Building a superpotential for a power plus a logarithm, one function at a time

In the continuum in three dimensions, H = −∇² + V(r) (ħ = 1, mass ½), with V(r) = r + 0.2 ln r. Bound the lowest level E with ℓ = 0 and with ℓ = 1 by factorizing H. Errors are relative to the kinetic energy.

Bounds are rounded outwards (lower ones down, upper ones up). Errors come from the printed numbers, unless stated otherwise.

For ℓ = 0 and any φ(r), let A = d/dr − 1/r + φ. On reduced radial functions H = A†A + L, where L = V + φ′ + 2φ/r − φ², so E ≥ inf L (Barta), as A†A ≥ 0. If the solution of Au = 0 has a finite norm and energy, it gives the upper bound ⟨L⟩. Maximizing inf L is a convex problem. Of 32 candidate terms, each step adds the one that does best and can be rounded and proved in interval arithmetic, with near ties going to the shorter formula. A few of the others, picked by rank, are compared with it, using unrounded and uncertified optima. The tables give each step's bounds, L at a few radii, and the time to round and prove the lower bound. Errors are measured from the middle of the node count's interval.

1. Alone, √r leaves an error of 16%. Using √(0.5 + r) instead would make it 1.6 times as large, and using a constant instead would make it 3.5 times as large. With φ = 0.76√r, L = 1.9/√r + 0.4224r + 0.2 ln r ≥ 2.264, tightest at r ≈ 1.4. Here u = r exp(−38r^(3/2)/75).
2. Adding r/(25 + r²) removes 88% of the error. That gain would be 97% as large with r/√(25 + r²), under 1% with a constant and under 1% with 1/r. With φ = 0.3√r + 9.7r/(25 + r²), L = 0.75/√r + 0.91r + 0.2 ln r + 29.1/(25 + r²) − 5.82r^(3/2)/(25 + r²) − 113.49r²/(25 + r²)² ≥ 2.383, tightest at r ≈ 0.76 and 2.0. Here u = r (25 + r²)^(−4.85) exp(−0.2r^(3/2)).
3. Adding r e^(−r²) removes 50% of the error. That gain would be 32% as large with r/√(25 + r²), under 1% with √(5 + r) and under 1% with 1/r. With φ = 0.16√r + 12.58r/(25 + r²) + 0.07r e^(−r²), L = 0.4/√r + 0.9744r + 0.2 ln r + 37.74/(25 + r²) − 4.0256r^(3/2)/(25 + r²) − 183.4164r²/(25 + r²)² + 0.21e^(−r²) − 0.0224r^(3/2) e^(−r²) − 0.14r²e^(−r²) − 1.7612r²e^(−r²)/(25 + r²) − 0.0049r²e^(−2r²) ≥ 2.3915, tightest at r ≈ 1.1 and 2.3.

A validated node count gives 2.399932 < E < 2.399933, with a kinetic energy near 0.847.
step | lower | error | upper | error | L(0.2) | L(0.8) | L(1.4) | L(2.2) | L(4) | time
1 | 2.264 | 16% | 2.4074 | 0.88% | 4.011 | 2.418 | 2.264 | 2.368 | 2.917 | 10 ms
2 | 2.383 | 2.0% | 2.40069 | 0.089% | 2.671 | 2.384 | 2.391 | 2.387 | 2.786 | 50 ms
3 | 2.3915 | 1.0% | 2.40051 | 0.068% | 2.4401 | 2.3941 | 2.3949 | 2.3921 | 2.7641 | 0.1 s

Refitting without one term multiplies the final unrounded error by ∞ (√r), 6.4 (r/(25 + r²)) and 1.9 (r e^(−r²)). At step 3 the dual optimum (uncertified), the lowest-energy distribution that these terms can't rule out, puts probabilities 0.060, 0.545 and 0.395 at r ≈ 0.407, 1.03 and 2.32. Its ⟨r⟩ ≈ 1.50 and ⟨V⟩ ≈ 1.56 compare with the true 1.49 and 1.55.

For ℓ = 1, L = V + φ′ + 4φ/r − φ².

1. Alone, √r leaves an error of 9.8%. Using √(0.5 + r) instead would make it 1.5 times as large, and using a constant instead would make it 3.4 times as large. With φ = 0.74√r, L = 3.33/√r + 0.4524r + 0.2 ln r ≥ 3.39, tightest at r ≈ 2.1. Here u = r² exp(−37r^(3/2)/75).
2. Adding r/√(25 + r²) removes 95% of the error. That gain would be 96% as large with r e^(−r). With φ = 0.28√r + 1.66r/√(25 + r²), L = 1.26/√r + 0.9216r + 0.2 ln r + 8.3/√(25 + r²) − 0.9296r^(3/2)/√(25 + r²) − 2.7556r²/(25 + r²) − 1.66r²/(25 + r²)^(3/2) ≥ 3.5005, tightest at r ≈ 1.3 and 2.7. Here u = r² exp(−14r^(3/2)/75 − 1.66√(25 + r²)).
3. Adding r/√(0.25 + r²) removes 56% of the error. That gain would be 53% as large with r e^(−r). With φ = √r + 0.165r/√(25 + r²) − 0.4747r/√(0.25 + r²), φ′ = 0.5/√r + 4.125/(25 + r²)^(3/2) − 0.9494/(1 + 4r²)^(3/2) and L ≥ 3.5041, tightest at r ≈ 1.3 and 2.8.

A validated node count gives 3.5068726 < E < 3.5068727, with a kinetic energy near 1.19.
step | lower | error | upper | error | L(0.6) | L(1.4) | L(2.1) | L(3) | L(4) | time
1 | 3.39 | 9.8% | 3.5138 | 0.58% | 4.47 | 3.52 | 3.40 | 3.50 | 3.75 | 10 ms
2 | 3.5005 | 0.54% | 3.50701 | 0.012% | 3.5960 | 3.5008 | 3.5030 | 3.5022 | 3.5519 | 70 ms
3 | 3.5041 | 0.23% | 3.506912 | 0.0033% | 3.6059 | 3.5042 | 3.5047 | 3.5043 | 3.5096 | 0.2 s

At step 3 the dual optimum (uncertified), the lowest-energy distribution that these terms can't rule out, puts probabilities 0.408 and 0.592 at r ≈ 1.31 and 2.76. Its ⟨r⟩ ≈ 2.17 and ⟨V⟩ ≈ 2.31 compare with the true 2.18 and 2.32.

These factorizations alone put the excitation energy between 1.103 and 1.116.